Dicke model of 10 + 4 qubits with a direct dipole coupling

Qubits with Pauli matrices X, Y, Z form groups of N = 10 and 4, and Σₛ sums over group s. They couple to an untruncated mode through q = a + a† and yₛ = ΣₛXᵢ/√Nₛ. In units of a's quantum,
H = a†a + 0.75Σ₁Zᵢ + Σ₂Zᵢ + 0.4qy₁ + 0.6qy₂ + 0.25y₁y₂.
Enclose the ground energy E over all spin sectors, and ⟨q²⟩.

Bounds and percentage ranges are rounded outwards (lower ends down, upper ends up), and product states' energies are rounded up. Gaps and percentage errors come from the printed numbers.

With |A|² = A†A, a†a = |a − a†|²/4 + q²/4 − 1/2, so the commuting coordinates x = (q, y₁, y₂) have the potential xᵀKx/4, with K = [1, 0.8, 1.2; 0.8, 0, 0.5; 1.2, 0.5, 0]. The qubits' splittings are Δ = 1.5, 2. If each group were an oscillator (Holstein–Primakoff), the squared frequencies would be the eigenvalues of diag(1, 1.5, 2)(K + diag(0, 1.5, 2)), so z³ − 7.25z² + 10.66z − 0.81 = 0 and z ≈ 0.0803, 1.92, 5.25. The unrounded roots estimate E as (Σ√z − 4.5)/2 − 11.5 ≈ −11.7698. A product state with ⟨X⟩ = 0, 0, and each mode in its best Gaussian state, gives E ≤ −11.5000. Ritz's method on 1705 permutation-symmetric states about it gives E ≤ −11.7437, a gain of C ≈ 0.244.

From below, subtract |A|²/4 for one operator A on each mode and each qubit, as if the ground state were a Gaussian in x.
For a: A = (a − a†) + 0.68q + 0.34y₁ + 0.46y₂. Its commutator leaves (0.68 − 1)/2 = −0.16.
For a qubit of group 1: A = −icY + 1.24(X − y₁/√10) + (0.41q + 1.18y₁ + 0.13y₂)/√10. Its own X has the weight 1.24 + (1.18 − 1.24)/10 = 1.234, so c = 1.5/1.234 ≈ 1.21556 makes the commutator supply 0.75Z. In the sum over the group, Σ(X − y/√N)² = N − y² and its cross terms cancel, so the group costs 10(c² + 1.24²)/4 ≤ 7.538.
For a qubit of group 2: A = −icY + 1.48(X − y₂/√4) + (0.6q + 0.14y₁ + 1.39y₂)/√4. Its own X has the weight 1.48 + (1.39 − 1.48)/4 = 1.4575, so c = 2/1.4575 ≈ 1.3722, and the cost is 4(c² + 1.48²)/4 ≤ 4.0734.
Let W's rows be the linear forms in x that end each A. What is left of K is
K + diag(0, 1.24², 1.48²) − WᵀW = [0.0095, 0.001, −0.0001; 0.001, 0.01, −0.0044; −0.0001, −0.0044, 0.0298].
That is positive semidefinite, with the nonzero pivots 0.0095, 0.0099, 0.028, so E ≥ −0.16 − 7.538 − 4.0734 = −11.7714.

With more digits, and with parts of W left out:
restriction | lower bound | gap/C | time
no x in the mode's A (adiabatic) | −12.019 | 1.1 | 10 ms
W diagonal | −12.889 | 4.7 | 10 ms
no q in the qubits' A | −12.136 | 1.6 | 10 ms
no y in the mode's A | −11.842 | 0.40 | 10 ms
no restriction | −11.7529 | 0.038 | 10 ms
The oscillator estimate is too low by 6.9% to 11% of C.

Re-optimized squares give H + 0.05q² ≥ −11.6543 and H − 0.01q² ≥ −11.7793. Subtracting E ≤ −11.7437 and dividing shows 1.788 ≤ ⟨q²⟩ ≤ 3.56 in the ground state, where a's vacuum has 1.

With one thing changed, and C taken afresh in each row:
change | product state's ⟨X⟩ | its energy | oscillator estimate | E | gap/C
mode–qubit couplings × 0.25 | 0, 0 | −11.500000 | −11.527981 | [−11.527826, −11.527765] | 0.0022
× 0.5 | 0, 0 | −11.50000 | −11.55919 | [−11.55874, −11.55852] | 0.0038
× 0.75 | 0, 0 | −11.5000 | −11.6220 | [−11.6202, −11.6191] | 0.0092
× 1.5 | 0.822, 0.933 | −14.989 | unstable | [−15.262, −15.043] | 4.1
× 2 | 0.949, 0.983 | −24.281 | unstable | [−24.464, −24.297] | 10
each N × 4 | 0, 0 | −46.0000 | −46.2698 | [−46.2647, −46.2604] | 0.017
each N × 20 | 0, 0 | −230.0000 | −230.2698 | [−230.2687, −230.2675] | 0.0045